Three charges, L = 1 with even parity: a lower bound from the local energy, built term by term

Particles 1, 2 and 3 move with masses 1, 10 and 2 and charges −1, −1 and 2, and their centre of mass is at rest. The distances of 1 and 2 from 3 are a and b, and from each other u. Throughout, ∇² stands for Σ∇ᵢ²/mᵢ and ∇f·∇g for Σ∇ᵢf·∇ᵢg/mᵢ, summed over the moving particles. E is the lowest level with orbital angular momentum 1 and even parity. In units with ħ = 1, in which the Coulomb energy of unit charges at unit distance is 1,
  H = −∇²/2 + V, with V = −2/a − 2/b + 1/u.
A large variational calculation gives E ≈ −0.942874 (computed), and the continuum for this symmetry starts at −5/6 (the symmetry rules out s orbitals). The task is to prove a lower bound without a basis set.

The configurations are |a − b| ≤ u ≤ a + b. The cosines of the triangle's angles at 1, 2 and 3 are c₁ = (a² + u² − b²)/(2au), c₂ = (b² + u² − a²)/(2bu) and c = (a² + b² − u²)/(2ab). The Cartesian coordinates x₁, y₁, x₂, y₂ are measured from 3. The lowest state with angular momentum 0 about the z axis is unique and has no nodes beyond those that its symmetry forces, so it is χ times a function of a, b and u, where χ = x₁y₂ − y₁x₂. As ∇²χ = 0, ∇²(χf) = χΔf, where Δf = ∇²f + 2∇χ·∇f/χ. Then
  |∇a|² = 3/2, |∇b|² = 3/5, |∇u|² = 11/10, ∇a·∇b = c/2, ∇a·∇u = c₁, ∇b·∇u = c₂/10, Δa = 6/a, Δb = 12/(5b), Δu = 22/(5u).

The local energy of φ = χ exp(−S) is
  W = Hφ/φ = V + ΔS/2 − |∇S|²/2.
For any state ψ of this form, integration by parts gives ⟨ψ|H − W|ψ⟩ = ∫|∇ψ − ψ∇φ/φ|²/2 ≥ 0, so E ≥ inf W (Barta's inequality). Here S must be finite inside the region. It may have cusps, but no kink across a surface, which would add a delta function to W. W is concave in the coefficients of S, so optimizing them is a convex problem with one constraint for each configuration, and only a few constraints are active. Adding a multiple of f to S changes W at the rate Δf/2 − ∇S·∇f. It can raise the best bound by at most its coefficient times the sum of these rates, weighted by the active constraints' Lagrange multipliers. Limits are for ε → 0⁺. Where W diverges, the constraint is that its leading coefficient is not negative, and the rates are those of that coefficient. The rates use the printed coefficients. Multipliers and optimized values are only computed. The multipliers add up to 1, apart from those where W diverges, and negligible ones are left out. “Proved” means that W ≥ the bound, with its denominators cleared, was verified rigorously for all configurations by Bernstein subdivision. Proved bounds are rounded down, and the gaps and their percentages come from the bounds and E as printed.

Start with S = αa + βb + γu, for which
  W = (3α − 2)/a + 2(3β − 5)/(5b) + (11γ + 5)/(5u) − 3α²/4 − 3β²/10 − 11γ²/20 − αβc/2 − αγc₁ − βγc₂/10.
With γ = 0, β = 1.67 and α = 0.67, E ≥ −1.74 is proved, which leaves a gap of 0.80 to the computed E.
At the optimum, the active constraints are:
  (1) a = 1/ε + 2, b = 2, u = 1/ε (particle 1 far away, in line on the same side of 3): W → −3α²/4 − αβ/2 − αγ − 3β²/10 + βγ/10 − 11γ²/20 + 3β/5 − 1, multiplier 0.5
  (2) a = 2, b = 1/ε + 2, u = 1/ε (particle 2 far away, in line on the same side of 3): W → −3α²/4 − αβ/2 + αγ − 3β²/10 − βγ/10 − 11γ²/20 + 3α/2 − 1, multiplier 0.5
  (3) a = 2 + ε, b = ε, u = 2 (particle 2 at 3, in line on the same side of 3): εW → 6β/5 − 2, multiplier 0.86
  (4) a = ε, b = 2 + ε, u = 2 (particle 1 at 3, in line on the same side of 3): εW → 3α − 2, multiplier 0.36
Constraint (1) lies on a = 1/ε + ℓ, b = ℓ, u = 1/ε for some ℓ, where
  W → 2(3β − 5)/(5ℓ) − 3(α + β/3 + 2γ/3)²/4 − 13(β − γ)²/60.

Each new term comes from a scan of simple ones, with constants sized from the variational wave function. Every candidate in turn is added, with all the coefficients roughly optimized, and one is picked by how much of the gap it closes, with a penalty for a long Δf. The other candidates shown are sampled afterwards, favouring those that gain, but leaving out any that beat it or nearly tie. Pairs of the candidates shown are tried too, though some may be skipped. A pair is kept only if it looks clearly better than those tried that include the term picked and have no tiny coefficient. The search also tries dropping a term that it added earlier, or changing any constant in it. These tries are reported only when they are adopted.

Round 1. About 180 candidates are tried for a term δf, including these:
  f = a²/(10 + b + u), Δf = 15/(10 + b + u) − 12a²/(5b(10 + b + u)²) − 22a²/(5u(10 + b + u)²) − 2a(c + 2c₁)/(10 + b + u)² + a²(17 + 2c₂)/(5(10 + b + u)³).
  f = ab/(a + b + u), Δf = (a³ − 3a²b + 23a²u − 30ab² − 20abu + 5au² + 10b³ + 50b²u + 5bu² − 5u³)/(10abu(a + b + u)).
  f = (u − a)/(30 + a + u), Δf = −6/(a(30 + a + u)) + 22/(5u(30 + a + u)) − 6(u − a)/(a(30 + a + u)²) − 22(u − a)/(5u(30 + a + u)²) + 4/(5(30 + a + u)²) + 2(13 + 10c₁)(u − a)/(5(30 + a + u)³).
  f = a²/(b + u), Δf = 15/(b + u) − 12a²/(5b(b + u)²) − 22a²/(5u(b + u)²) − 2a(c + 2c₁)/(b + u)² + a²(17 + 2c₂)/(5(b + u)³).
  f = bu/(50 + a + b + u).
  f = ln(20 + a), Δf = 6/(a(20 + a)) − 3/(2(20 + a)²).
  f = bu/(a + b + u), Δf = −(a³ − a²b − a²u − 34ab² + 4abu − 19au² − 10b³ + 30b²u + 15bu² − 5u³)/(10abu(a + b + u)).
The rates are left out, because not all their weighted sums are reliable.
With all the coefficients optimized again:
  f | best δ | bound
  a²/(10 + b + u) | −0.28 | −1.61
  ab/(a + b + u) | 0.65 | −1.41
  (u − a)/(30 + a + u) | no gain (meaning under about 1% of what is left to gain)
  a²/(b + u) | −0.25 | −1.32
  bu/(50 + a + b + u) | no gain
  ln(20 + a) | 8.6 | −1.62
  bu/(a + b + u) | no gain
Some of their pairs, including the one that looked best, as δf + ηg:
  f | g | best δ, η | bound
  a²/(10 + b + u) | bu/(a + b + u) | −0.37, 0.63 | −1.43
  ab/(a + b + u) | ln(20 + a) | 0.89, 9.5 | −1.11
  ln(20 + a) | bu/(a + b + u) | 29, 0.67 | −1.51
  ab/(a + b + u) | a²/(b + u) | 0.25, −0.20 | −1.29
Keep ab/(a + b + u) and ln(20 + a), so that S = αa + βb + γu + δab/(a + b + u) + η ln(20 + a).
With η = 9, δ = 0.9, γ = 0.47, β = 1.24 and α = −0.1, E ≥ −1.118 is proved, which leaves a gap of 0.18.
At the optimum, the active constraints are:
  (1) a = 7.43, b = 0.71, u = 6.72 (in line on the same side of 3): multiplier 0.44
  (2) a = 1/ε², b = 1/ε, u = 1/ε² + 1/ε (both far away, in line on opposite sides of 3): W → −3α²/4 + αβ/2 − αγ + αδ/4 − 3β²/10 − βγ/10 − 3βδ/10 − 11γ²/20 − γδ/20 − 3δ²/40, multiplier 0.28
  (3) a = 4.1, b = 1/ε + 4.1, u = 1/ε (particle 2 far away, in line on the same side of 3): multiplier 0.28
  (4) a = ε, b = 0.6ε, u = 1.6ε (both at 3, in line on opposite sides of 3): εW → 3α + 2β + 11γ/8 + 77δ/128 + 3η/20 − 113/24, multiplier 0.18
Constraint (3) lies on a = ℓ, b = 1/ε + ℓ, u = 1/ε for some ℓ, where
  W → (6α + 3δ − 4)/(2ℓ) − 13(β + γ)²/60 + 3η/(ℓ(20 + ℓ)) − 3η/(4(20 + ℓ)²) − 3(α + β/3 − 2γ/3 + δ/2 + η/(20 + ℓ))²/4.

Round 2. About 180 candidates are tried for a term ζf, including these:
  f = bu/(b + u), Δf = −(a²bu − 22b⁴ − 12b³u − 7bu³ − 12u⁴)/(5bu(b + u)³).
  f = 1/(2 + a + b), Δf = −6/(a(2 + a + b)²) − 12/(5b(2 + a + b)²) + (21 + 10c)/(5(2 + a + b)³).
  f = ab/(2 + a + b), Δf = 12a/(5b(2 + a + b)) + 6b/(a(2 + a + b)) + c/(2 + a + b) − a(18 + 5c)/(5(2 + a + b)²) − b(9 + c)/(2 + a + b)² + ab(21 + 10c)/(5(2 + a + b)³).
  f = 1/(10 + a + b + u), Δf = −6/(a(10 + a + b + u)²) − 12/(5b(10 + a + b + u)²) − 22/(5u(10 + a + b + u)²) + 2(16 + 5c + 10c₁ + c₂)/(5(10 + a + b + u)³).
With all the coefficients optimized again:
  f | rates at (1), (2), (3), (4) | weighted sum | best ζ | bound
  bu/(b + u) | 0.426, −1.11, −0.268, 0.997 | −0.019 | no gain
  1/(2 + a + b) | 0.0092, 0, 0, −1.3 | −0.23 | −2.6 | −0.987
  ab/(2 + a + b) | 0.36, −1.1, −0.50, 0 | −0.29 | −0.25 | −1.066
  1/(10 + a + b + u) | 0.0018, 0, 0, −0.064 | −0.011 | −28 | −0.995
Keep 1/(2 + a + b), so that S = αa + βb + γu + δab/(a + b + u) + η ln(20 + a) + ζ/(2 + a + b).
With ζ = −2.6, η = 1.5, δ = 1.12, γ = 0.36, β = 1.147 and α = 0.04, E ≥ −0.989 is proved, which leaves a gap of 0.046.
At the optimum, the active constraints are:
  (1) a = 3.43, b = 1.04, u = 3.61 (91° apart as seen from 3): multiplier 0.766
  (2) a = 9.3, b = 1.5, u = 7.8 (in line on the same side of 3): multiplier 0.15
  (3) a = 2.9, b = 1/ε + 2.9, u = 1/ε (particle 2 far away, in line on the same side of 3): multiplier 0.08
  (4) a = 1/ε², b = 1/ε, u = 1/ε² + 1/ε (both far away, in line on opposite sides of 3): W → −3α²/4 + αβ/2 − αγ + αδ/4 − 3β²/10 − βγ/10 − 3βδ/10 − 11γ²/20 − γδ/20 − 3δ²/40, multiplier 0.004

Round 3. About 170 candidates are tried for a term κf, including these:
  f = u²/(a + b), Δf = 11/(a + b) − 6u²/(a(a + b)²) − 12u²/(5b(a + b)²) − 2u(10c₁ + c₂)/(5(a + b)²) + u²(21 + 10c)/(5(a + b)³).
  f = (b − u)²/(20 + b + u)².
  f = b²/(3 + a + u)², Δf = 6/(3 + a + u)² − 12b²/(a(3 + a + u)³) − 44b²/(5u(3 + a + u)³) − 4b(5c + c₂)/(5(3 + a + u)³) + 6b²(13 + 10c₁)/(5(3 + a + u)⁴).
  f = ln(50 + b² + u²), Δf = (4250 + 2a² + 71b² + 61u²)/(5(50 + b² + u²)²).
With all the coefficients optimized again:
  f | rates at (1), (2), (3), (4) | weighted sum | best κ | bound
  u²/(a + b) | −0.090, 0.74, 1.5, −0.61 | 0.16 | 0.049 | −0.983
  (b − u)²/(20 + b + u)² | 0.00076, 0.0059, 0, 0 | 0.0015 | 1.4 | −0.986
  b²/(3 + a + u)² | 0.010, 0.00013, 0, 0 | 0.0077 | 0.27 | −0.986
  ln(50 + b² + u²) | 0.024, −0.0087, 0, 0 | 0.017 | 1.0 | −0.976
Keep ln(50 + b² + u²), so that S = αa + βb + γu + δab/(a + b + u) + η ln(20 + a) + ζ/(2 + a + b) + κ ln(50 + b² + u²).
With κ = 1, ζ = −3.5, η = −0.5, δ = 1.2, γ = 0.23, β = 1.068 and α = 0.095, E ≥ −0.977 is proved, which leaves a gap of 0.034.
At the optimum, the active constraints are:
  (1) a = 5.27, b = 1.01, u = 5.3 (86° apart as seen from 3): multiplier 0.54
  (2) a = 3.18, b = 1.05, u = 3.47 (97° apart as seen from 3): multiplier 0.3
  (3) a = 3, b = 13, u = 10 (in line on the same side of 3): multiplier 0.14
  (4) a = 1/ε, b = 2/ε, u = 1/ε (both far away, in line on the same side of 3): W → −3α²/4 − αβ/2 + αγ − 3αδ/4 − 3β²/10 − βγ/10 − βδ/4 − 11γ²/20 + γδ/2 − 3δ²/16, multiplier 0.02

Round 4. The term ln(20 + a) now adds little, as the others alone can reach −0.977.
Drop it, so that S = αa + βb + γu + δab/(a + b + u) + ζ/(2 + a + b) + κ ln(50 + b² + u²).
With κ = 0.9, ζ = −3.3, δ = 1.2, γ = 0.25, β = 1.08 and α = 0.08, E ≥ −0.978 is proved, which leaves a gap of 0.035.
At the optimum, the active constraints are:
  (1) a = 5.14, b = 1.02, u = 5.16 (85° apart as seen from 3): multiplier 0.55
  (2) a = 3.21, b = 1.04, u = 3.51 (98° apart as seen from 3): multiplier 0.29
  (3) a = 3.5, b = 14.5, u = 11 (in line on the same side of 3): multiplier 0.16

Round 5. About 180 candidates are tried for a term ηf, including these:
  f = (a − b)²/(2 + u), Δf = 12(a − b)/(a(2 + u)) − 24(a − b)/(5b(2 + u)) + (21 − 10c)/(5(2 + u)) − 22(a − b)²/(5u(2 + u)²) + 2(a − b)(c₂ − 10c₁)/(5(2 + u)²) + 11(a − b)²/(5(2 + u)³).
  f = b²/(10 + a + b + u), Δf = 6/(10 + a + b + u) − 6b²/(a(10 + a + b + u)²) − 22b²/(5u(10 + a + b + u)²) − 2b(12 + 5c + c₂)/(5(10 + a + b + u)²) + 2b²(16 + 5c + 10c₁ + c₂)/(5(10 + a + b + u)³).
  f = bu/(5 + a + b + u).
  f = a/(2 + b + u), Δf = 6/(a(2 + b + u)) − (c + 2c₁)/(2 + b + u)² − 12a/(5b(2 + b + u)²) − 22a/(5u(2 + b + u)²) + a(17 + 2c₂)/(5(2 + b + u)³).
  f = a²/(b + u).
With all the coefficients optimized again:
  f | rates at (1), (2), (3) | weighted sum | best η | bound
  (a − b)²/(2 + u) | −0.073, 0.47, −1.2 | −0.096 | −0.11 | −0.968
  b²/(10 + a + b + u) | 0.043, 0.051, −0.59 | −0.056 | −0.29 | −0.971
  bu/(5 + a + b + u) | 0.035, 0.025, 0.0053 | 0.027 | 0.31 | −0.972
  a/(2 + b + u) | −0.012, 0.045, −0.013 | 0.0044 | 0.48 | −0.976
  a²/(b + u) | −0.0017, 0.71, −0.048 | 0.20 | 0.035 | −0.972
Keep (a − b)²/(2 + u), so that S = αa + βb + γu + δab/(a + b + u) + ζ/(2 + a + b) + κ ln(50 + b² + u²) + η(a − b)²/(2 + u).
With η = −0.11, κ = 1.4, ζ = −2.4, δ = 0.5, γ = 0.1, β = 1.243 and α = 0.24, E ≥ −0.969 is proved, which leaves a gap of 0.026.
The search went further, but those steps are left out, as each gained little or was not proved.

In all, S = 0.24a + 1.243b + 0.1u + 0.5ab/(a + b + u) − 2.4/(2 + a + b) + 1.4 ln(50 + b² + u²) − 0.11(a − b)²/(2 + u)
gives E ≥ −0.969. The gap is 3.3% of the first one, and 24% of the binding energy. Optimized, all the terms give −0.968, and leaving out one that was added earlier would give:
  without ab/(a + b + u): −0.972
  without 1/(2 + a + b): −1.34
  without ln(50 + b² + u²): −0.988